The saturation field of the two-orbital Hubbard model on the square lattice of staggered dimers

Spin-½ electrons move on an infinite two-dimensional lattice with sites A and B in each cell. Each site i also has a second orbital, labelled i′. Each cell's bonds, with the far end's cell offset in brackets, are of three types:
  α (dimers): A–B, with t = 1, t′ = 0.2
  β (between dimers): B–A(1,0), B–A(0,1), with t = 0.8, t′ = 0.16
  γ (between dimers): B–A(1,1), with t = 0.8, t′ = 0.16
Each site has four bonds.

  H = Σ_bonds [−t T_ij − t′ T_i′j′] + Σ_sites [(U/2) q_i² + (U₂/2) q_i′² + U′ q_i q_i′],

with T_ij = Σ_σ (c†_iσ c_jσ + h.c.) and q_i = n_i − 1. Here U = 2, U₂ = 2 and U′ = 2. There are n = 2 electrons per site, or 4 per cell. A field adds −ω times the total Sᶻ. What is the least ω = ω_c at which the state with all spins up is a ground state?

Bounds are rounded outwards (lower ones down, upper ones up), and Lanczos's values of Δ up. Percentages come from the printed bounds.

A lower bound on ω_c. The polarized state cannot hop, and is an eigenstate of H with energy 0 per site. If one flipped spin changes H by Δ, a dilute gas of them wins for ω < −Δ. Apply S⁻_A − S⁻_B, summed over the cells R with phase exp(ik·R) at k = (0, 0). Lanczos's recursion from this state has the diagonal elements 0, 2, 2, 2, 2 and squared couplings 11.68, 25984/1825, ≈11.232, ≈12.119. Numbers marked ≈ are rounded from exact fractions, which the later steps use. Two vectors give Δ = 1 − √(1 + 11.68) ≤ −2.5608, and further ones −3.6802, −4.1340 and −4.3685.
A larger basis has every configuration, up to translation, that H reaches in a few steps from a flip within one site. With 104 of them, the lowest Δ is about −3.688 at k = (0, 0), −3.315 at (0, π/2), −2.369 at (0, π), −2.619 at (2π/3, −2π/3), −2.452 at (2π/3, 2π/3), −2.227 at (π, π/2) and −2.027 at (π, π). At k = (0, 0) the proved bounds are:
steps | configurations | ω_c is at least
1 | 40 | 2.5608
2 | 104 | 3.6879
3 | 200 | 4.1640
4 | 328 | 4.3950
6 | 680 | 4.6009
The flip can also fall apart. A hole at k = (0, 0) changes H by at most −2.4000, and a distant down electron at k = (0, 0) by at most −2.4000, so ω_c ≥ 4.8, which is better.

An upper bound. Spread the terms of one cell of H − ωSᶻ over equivalent places in a cluster operator h, or in several (I, II, …). The whole is then a positive sum of symmetric copies of these, so if all spins up is lowest in each, it is an exact ground state. The table has the least ω for which this was proved, with each type of term's total shared equally and with the shares optimized. In equal sharing, each of several clusters counts once for every symmetric copy that it has per cell. All sites are equivalent. Sites are named by position, so B10 is site B of cell (1,0).
row | sites | bonds | equal weights | optimized | excess over 4.8 | seconds
(a) | A00 B00; B00 A11; B00 A01 | 1α; 1γ; 1β | 7.063 | 5.874 | 22% | 0.2
(b) | A00 B00 A01; A00 B00 A11 | 1α 1β; 1α 1γ | 6.756 | 5.560 | 16% | 0.7
(c) | B00 A01 B01 A11 | 1α 2β 1γ | 5.437 | 5.403 | 13% | 12

Row (a), with sites numbered from 1 as listed, has bonds α 12 in I, γ 12 in II and β 12 in III. At ω = 5.88, take
  h on I = −T_12 − 0.2 T_1′2′ + 0.588(q_1² + q_2²)/2 + 0.5(q_1′² + q_2′²)/2 + (q_1 q_1′ + q_2 q_2′)/2 − 3.458(Sᶻ_1 + Sᶻ_2)/2 − 2.94(Sᶻ_1′ + Sᶻ_2′)/2.
  h on II = −0.8 T_12 − 0.16 T_1′2′ + 0.471(q_1² + q_2²)/2 + 0.5(q_1′² + q_2′²)/2 + (q_1 q_1′ + q_2 q_2′)/2 − 2.767(Sᶻ_1 + Sᶻ_2)/2 − 2.94(Sᶻ_1′ + Sᶻ_2′)/2.
  h on III = −1.6 T_12 − 0.32 T_1′2′ + 0.941(q_1² + q_2²)/2 + (q_1′² + q_2′²)/2 + 2(q_1 q_1′ + q_2 q_2′)/2 − 5.535(Sᶻ_1 + Sᶻ_2)/2 − 5.88(Sᶻ_1′ + Sᶻ_2′)/2.
All spins up has −3.199, −2.8535 and −5.7075. With Sᶻ lower by ½, 1, 3/2, … the lowest levels exceed that by about 0.16, 0.002, 0.75, 1.21, 2.22, 2.94, 4.83, 6.40 on I; 0.13, 0.002, 0.78, 1.27, 2.25, 2.94, 4.45, 5.71 on II; 0.25, 0.004, 1.56, 2.55, 4.50, 5.88, 8.90, 11.42 on III. So ω_c ≤ 5.88. The table's 5.874 has a separate certificate, not shown, with less rounded coefficients.

Row (c) has bonds α 23, β 12 34, γ 14. At ω = 5.41, take
  h = −T_23 − 0.2 T_2′3′ − 1.6(T_12 + T_34)/2 − 0.32(T_1′2′ + T_3′4′)/2 − 0.8 T_14 − 0.16 T_1′4′ + 0.911(q_1² + q_4²)/2 + 1.089(q_2² + q_3²)/2 + (q_1′² + q_4′²)/2 + (q_2′² + q_3′²)/2 + 2(q_1 q_1′ + q_4 q_4′)/2 + 2(q_2 q_2′ + q_3 q_3′)/2 − 5.09(Sᶻ_1 + Sᶻ_4)/2 − 5.73(Sᶻ_2 + Sᶻ_3)/2 − 5.41(Sᶻ_1′ + Sᶻ_4′)/2 − 5.41(Sᶻ_2′ + Sᶻ_3′)/2.
All spins up has −10.82. The levels exceed that by about 0.15, 0.004, 1.40, 2.41, 3.86, 4.98, 6.49, 7.61, 9.19, 10.39, 11.95, 13.19, 14.88, 16.19, 19.08, 21.64. So ω_c ≤ 5.41. The table's 5.403 has a separate certificate.

Row (c) is best, and equal weights reach only 5.437. Result: 4.8 ≤ ω_c ≤ 5.403. So no larger complex can lie more than 0.603 per flip below the best of the trial states. The upper bound comes from the separate certificate for row (c).